Exactly solvable pieces for the mixed-spin (1/2, 1) Heisenberg model on the pendant-spin face-centred cubic lattice, J = (1, 1/4)

Spins 1/2 (A sites) and 1 (B sites) sit on the infinite face-centred cubic lattice with one extra site hanging from every site. Its 3D cell has two sites (A, B), and A(1,0,0) is A shifted by (1,0,0) cells. Each cell's seven bonds form two symmetry classes:
class 1, J₁ = 1: A–A(1,0,0), A–A(0,1,0), A–A(0,0,1), A–A(1,−1,0), A–A(1,0,1), A–A(0,1,1) (making a connected net)
class 2, J₂ = 1/4: A–B (to the pendant sites, making dimers)
H = Σ J Sᵢ·Sⱼ counts each bond once, with ħ = 1. Bound the ground-state energy per site, e.

Decimal bounds are rounded outwards (lower ones down, upper ones up). Gaps and percentages come from the printed numbers.

Let cₖ be the mean of ⟨S·S⟩ over class k. The classes have 3 and 1/2 bonds per site, so e = 3c₁ + (1/8)c₂. An operator inequality on a small piece, averaged over its symmetry copies, constrains c₁ and c₂ in any state. Minimizing e under such constraints gives a lower bound. A piece's sites are numbered as listed, and a sum of spins shares its letter with its quantum number.

Single bonds allow −3/4 ≤ c₁ ≤ 1/4 for spins 1/2 and 1/2 and −1 ≤ c₂ ≤ 1/2 for spins 1/2 and 1, so e ≥ −19/8, with the optimum c = (−3/4, −1).

Stars.
(a) On the twelve-arm star {A, A(1,0,0), A(−1,0,0), A(0,1,0), A(0,−1,0), A(0,0,1), A(0,0,−1), A(1,−1,0), A(−1,1,0), A(1,0,1), A(−1,0,−1), A(0,1,1), A(0,−1,−1)}, K = S₂+…+S₁₃ and T = S₁+K give S₁·K = (1/2)T(T+1) − (1/2)K(K+1) − 3/8, with minimum −7/2 at (K, T) = (6, 11/2) (next −3 at (5, 9/2), then −5/2 at (4, 7/2)). Its twelve bonds of class 1 give 12c₁ ≥ −7/2, which the last optimum's −9 violates.
(b) On the 13-arm star {A, A(1,0,0), A(−1,0,0), A(0,1,0), A(0,−1,0), A(0,0,1), A(0,0,−1), A(1,−1,0), A(−1,1,0), A(1,0,1), A(−1,0,−1), A(0,1,1), A(0,−1,−1), B}, K = S₂+…+S₁₄ and T = S₁+K give S₁·K = (1/2)T(T+1) − (1/2)K(K+1) − 3/8, with minimum −4 at (K, T) = (7, 13/2) (next −7/2 at (6, 11/2), then −3 at (5, 9/2)). Its twelve class-1 and one class-2 bonds give 12c₁ + c₂ ≥ −4, which the last optimum's −10 violates.
By (a) and (b), e = (1/8)(12c₁) + (1/8)(12c₁ + c₂) ≥ −7/16 − 1/2 = −15/16, now at c = (−7/24, −1/2).

Simplices.
(c) On the triangle {A, A(1,0,0), A(0,0,−1)}, T = S₁+S₂+S₃ gives S₁·S₂ + S₁·S₃ + S₂·S₃ = (1/2)T(T+1) − 9/8, with minimum −3/4 at T = 1/2 (next 3/4 at 3/2). Its three bonds of class 1 give 3c₁ ≥ −3/4, which the last optimum's −7/8 violates.
By (b) and (c), e = (1/8)(12c₁ + c₂) + (1/2)(3c₁) ≥ −1/2 − 3/8 = −7/8, now at c = (−1/4, −1).

Complete multipartite pieces gain nothing, as c = (−1/4, −1) still satisfies the one inequality kept for these pieces: 8c₁ ≥ −2, from equal weights on the square pyramid {A(1,0,0), A, A(1,1,1), A(0,1,0), A(1,0,1)}.

Pieces with weighted inner bonds.
(d) On the tailed triangle {A, B, A(1,0,0), A(0,1,0)}, K = S₃+S₄, L = S₂+K and T = S₁+L give 2S₁·L + S₃·S₄ = T(T+1) − L(L+1) + (1/2)K(K+1) − 3/2, with minimum −11/4 at (K, L, T) = (0, 1, 1/2) and (1, 2, 3/2) (next −7/4 at (1, 1, 1/2)). Its bonds 1–3, 1–4, 3–4 (class 1) and 1–2 (class 2), counted with their weights, give 5c₁ + 2c₂ ≥ −11/4, which the last optimum's −13/4 violates.
(e) On the 6-site piece {A, A(1,0,0), A(0,1,0), A(0,0,−1), A(1,−1,0), A(1,0,1)}, K = S₁+S₂, L = S₃+S₄+S₅+S₆ and T = K+L give K·L + 3S₁·S₂ = (1/2)T(T+1) − (1/2)L(L+1) + K(K+1) − 9/4, with minimum −9/4 at (K, L, T) = (0, 0, 0), (0, 1, 1), (0, 2, 2) and (1, 2, 1) (next −5/4 at (1, 1, 0)). Its nine bonds of class 1, counted with their weights, give 11c₁ ≥ −9/4, which the last optimum's −11/4 violates.
By (d) and (e), e = (1/16)(5c₁ + 2c₂) + (43/176)(11c₁) ≥ −11/64 − 387/704 = −127/176, now at c = (−9/44, −19/22).

Trial states give upper bounds.
Put B down and A up, reversing with each step along the second or third axis. Then 4 of 6 and 1 of 1 bonds are antiparallel, so c = (−1/12, −1/2) and e ≤ −5/16 = −0.3125.
On each antiparallel bond, with i up and j down, now apply exp(−2iθ SˣᵢSʸⱼ), and write s = sin θ, u = cos θ. These gates commute, and a partner of spin S shortens a site's mean spin by u^(2S). Summing 2S over a site's partners gives m = 10 (A) and 1 (B). With g = uᵐ⁻¹, a gated bond's ⟨S·S⟩ is multiplied by gᵢgⱼ + s(gᵢ + gⱼ), and any other's by u^(2S) for each partner that its ends don't share:
  c₁ = (1/12)u¹² − (1/6)u¹⁸ − (1/3)su⁹
  c₂ = −(1/2)u⁹ − (1/2)s − (1/2)su⁹
At s = 0.15, c ≈ (−0.10824, −0.59403) and e ≤ −0.3989.

Each row keeps the pieces above it, except in the last column. Gaps run from the exact fractions above to the −0.3989 of the gated state, relative to its magnitude.
pieces added | inequalities kept for these pieces (the strongest for each left side) | e ≥ | gap | e ≥ from these and single bonds
single bonds | 4 | −2.3750 | 495% | −2.3750
stars | 4 | −0.9375 | 135% | −0.9375
simplices | 1 | −0.8750 | 119% | −0.8750
complete multipartite pieces | 1 | −0.8750 | 119% | −0.8750
pieces with weighted inner bonds | 4 | −0.7216 | 81% | −0.7216
The last column also rests on:
  for simplices, e = (1/8)c₂ + (3c₁) ≥ −1/8 − 3/4 = −7/8
  for complete multipartite pieces, e = (1/8)c₂ + (3/8)(8c₁) ≥ −1/8 − 3/4 = −7/8
Of the inequalities kept in all rows together, four aren't printed above, as no bound in the table needs them.

So −0.7216 ≤ e ≤ −0.3989. The gated state leaves slack 1.0207 in (d) and 1.0594 in (e). Multiplied by 1/16 and 43/176, that is 20% and 80% of the gap of 0.3227. With e ≤ −0.3989, single bonds and the lettered inequalities force −0.205 ≤ c₁ ≤ −0.091.